Lowest level of a polyomino of 13 squares with repulsive and attractive walls

· A B ·
C D E F
G H I J
K L M ·

In the union of these 13 unit squares, a particle has the energy ∫|∇ψ|² + ∮αψ², so that ∂ψ/∂n + αψ = 0 on the boundary. Here α = −0.5 along the left of CGK, the top of C and the right of M; and α = 5 on every other wall. Bound the lowest eigenvalue λ, in the continuum, and decide its sign. How does λ respond to a change of one wall?

Bounds are rounded outwards (lower ones down, upper ones up). Gaps come from the printed numbers.

A constant ψ gives λ ≤ (5×11 − 0.5×5)/13 = 105/26. Along a straight run of squares, the energy per unit probability is at least the lowest level of an interval with the same length and end coefficients.

direction | runs | length | α at the ends | level ≥
along x | AB | 2 | 5, 5 | 1.726
along x | CDEF, GHIJ | 4 | −0.5, 5 | −0.234
along x | KLM | 3 | −0.5, −0.5 | −0.436
along y | ADHL, BEIM | 4 | 5, 5 | 0.510
along y | CGK | 3 | −0.5, 5 | −0.199
along y | FJ | 2 | 5, 5 | 1.726

No square's two runs are cheaper than K's, so slicing gives λ ≥ −0.635.

From above, try a piecewise bilinear ψ with these corner values:

 · −1  1  0  ·
20  4  2  0  0
12  7  3  1  0
 8  4  2  1  0
 1  1  0  0  ·

Summed over A to M, ∫|∇ψ|² = (70 + 16 + 820 + 82 + 30 + 4 + 196 + 82 + 16 + 6 + 190 + 52 + 16)/6 = 790/3 and ∫ψ² = (112 + 28 + 4540 + 616 + 96 + 4 + 2260 + 616 + 118 + 12 + 532 + 136 + 28)/36 = 4549/18. The integral of ψ² is 1658/3 where α = −0.5 and 20/3 where α = 5. So λ ≤ 366/4549 ≤ 0.08046.

Hersch's method gives each shared edge its own number p, and adds p∫ψ² over that edge to the energy on one side and −p∫ψ² on the other, which changes nothing in total. Each square then separates into intervals with these Robin coefficients at their ends (α at walls), and λ is at least the lowest square's level. The table gives each interval's two coefficients and its ground state, with rounded constants and coordinates measured within the square, and adds up the exact levels, each rounded down.

square | x ends: ground state | y ends: ground state | level ≥
A | (5, 1.1): sin(1.78x + 0.34) | (−1.8, 5): sinh(1.75(1−y) + 0.37) | 3.174 − 3.057 = 0.117
B | (−1.1, 5): sinh(0.845(1−x) + 0.17) | (−0.6, 5): sin(0.745(1−y) + 0.15) | −0.714 + 0.554 = −0.160
C | (−0.5, 1.3): sin(0.344(1−x) + 0.26) | (0.4, −0.5): cosh(0.557y + 0.90) | 0.118 − 0.311 = −0.193
D | (−1.3, 0.9): cosh(1.34(1−x) + 0.82) | (0.4, 1.8): cos(1.26y − 0.31) | −1.784 + 1.599 = −0.185
E | (−0.9, 1.4): sinh(0.809(1−x) + 0.66) | (0, 0.6): cos(0.705y) | −0.656 + 0.497 = −0.159
F | (−1.4, 5): sinh(1.28(1−x) + 0.26) | (−0.1, 5): sin(1.25(1−y) + 0.24) | −1.630 + 1.553 = −0.077
G | (−0.5, 0.6): sinh(0.440(1−x) + 0.94) | (0.8, −0.4): sin(0.266y + 0.32) | −0.194 + 0.070 = −0.124
H | (−0.6, 0.8): sinh(0.513(1−x) + 0.76) | (0.8, −0.4): sin(0.266y + 0.32) | −0.263 + 0.070 = −0.193
I | (−0.8, 1.5): sinh(0.638(1−x) + 0.45) | (0.3, 0): cos(0.522(1−y)) | −0.408 + 0.272 = −0.136
J | (−1.5, 5): sinh(1.40(1−x) + 0.29) | (5, 0.1): sin(1.38y + 0.27) | −1.963 + 1.890 = −0.073
K | (−0.5, 0.5): exp(−0.5x) | (5, −0.8): sin(0.288y + 0.058) | −0.250 + 0.083 = −0.167
L | (−0.5, 0.7): sinh(0.375(1−x) + 0.60) | (5, −0.8): sin(0.288y + 0.058) | −0.141 + 0.083 = −0.058
M | (−0.7, −0.5): cosh(1.16(1−x) − 0.46) | (5, −0.3): sin(1.09y + 0.21) | −1.346 + 1.182 = −0.164

Hence λ ≥ −0.193, set by C and H. Subdividing tightens this. Each row below uses the optimal p on its grid for the lower bound, and Rayleigh–Ritz with piecewise biquadratic functions for the upper one. The best trial state's kinetic energy is 0.973. Graded parts grow as 1:3:5:… from both ends.

parts per side | numbers p | functions | lower | upper | gap/kinetic energy | time
1 | 18 | 69 | −0.170 | −0.051 | 12% | 10 ms
2 equal | 88 | 241 | −0.134 | −0.074 | 6.2% | 30 ms
4 graded | 384 | 897 | −0.105 | −0.087 | 1.8% | 50 ms
8 graded | 1600 | 3457 | −0.0943 | −0.0897 | 0.47% | 0.2 s
16 graded | 6528 | 13569 | −0.0914 | −0.0901 | 0.13% | 1.0 s

The attraction pulls λ below zero, which row 1 above is the first to prove.

With a single wall changed, the same two methods give these enclosures of λ, for seven of the ten walls.

wall | α | lower | upper
left of CGK | −0.5 → 0 | 0.4573 | 0.4597
right of M | −0.5 → 0 | −0.0911 | −0.0889
top of C | −0.5 → 0 | 0.1879 | 0.1891
bottom of KLM | 5 → 0 | −0.3014 | −0.2999
right of B | 5 → 0 | −0.0948 | −0.0926
bottom of J | 5 → 0 | −0.0954 | −0.0933
right of FJ | 5 → 0 | −0.0938 | −0.0917